Bounds at every coupling for a quadratic-plus-octic potential on the line

A particle on the line has H = −d²/dx² + V with V = x² + gx⁸ (ħ²/2m = 1). E₀ is its lowest energy. Enclose E₀ for every g > 0 between two values of a single function.

Bounds are rounded outwards (lower ones down, upper ones up). Percentage gaps come from the rounded numbers as printed.

The ground state has no node, so work among even states. By symmetry all formulas are written for x > 0.

With s = √⟨x²⟩, the uncertainty principle puts the kinetic energy at or above 1/(4s²), and ⟨x⁸⟩ ≥ s⁸. So E₀ ≥ ε(g), the minimum of Φ(s) = gs⁸ + s² + 1/(4s²). Setting Φ′ = 0 gives
  g = 1/(16s¹⁰) − 1/(4s⁶) and ε = 3s²/4 + 5/(16s²)
which is the global minimum, as Φ(t) − ε = (t² − s²)²[1/(4s⁴) + g(t⁶ + 2s²t⁴ + 3s⁴t²)]/t².

The state ψ = e^(−ax²/2) with a = 1/(2s²) saturates the first inequality, but has ⟨x⁸⟩ = 105/(16a⁴) = 105s⁸. So ε(g) ≤ E₀ ≤ ε(105g), and as g → ∞ the ratio of the bounds tends to 105^(1/5) ≈ 2.54. At g = 1/10, 1 and 10, Φ is least near s = 0.6991, 0.6588 and 0.5699, and at 105 times those couplings near 0.5677, 0.4660 and 0.3749.

At three couplings, the last bounds on E₀ and their gap as a share of the kinetic energy are
g | lower | upper | numerical (uncertified) | kinetic energy (uncertified) | gap
1/10 | 1.005 | 1.212 | 1.169 | 0.721 | 29%
1 | 1.04 | 1.61 | 1.49 | 1.04 | 55%
10 | 1.20 | 2.33 | 2.11 | 1.59 | 71%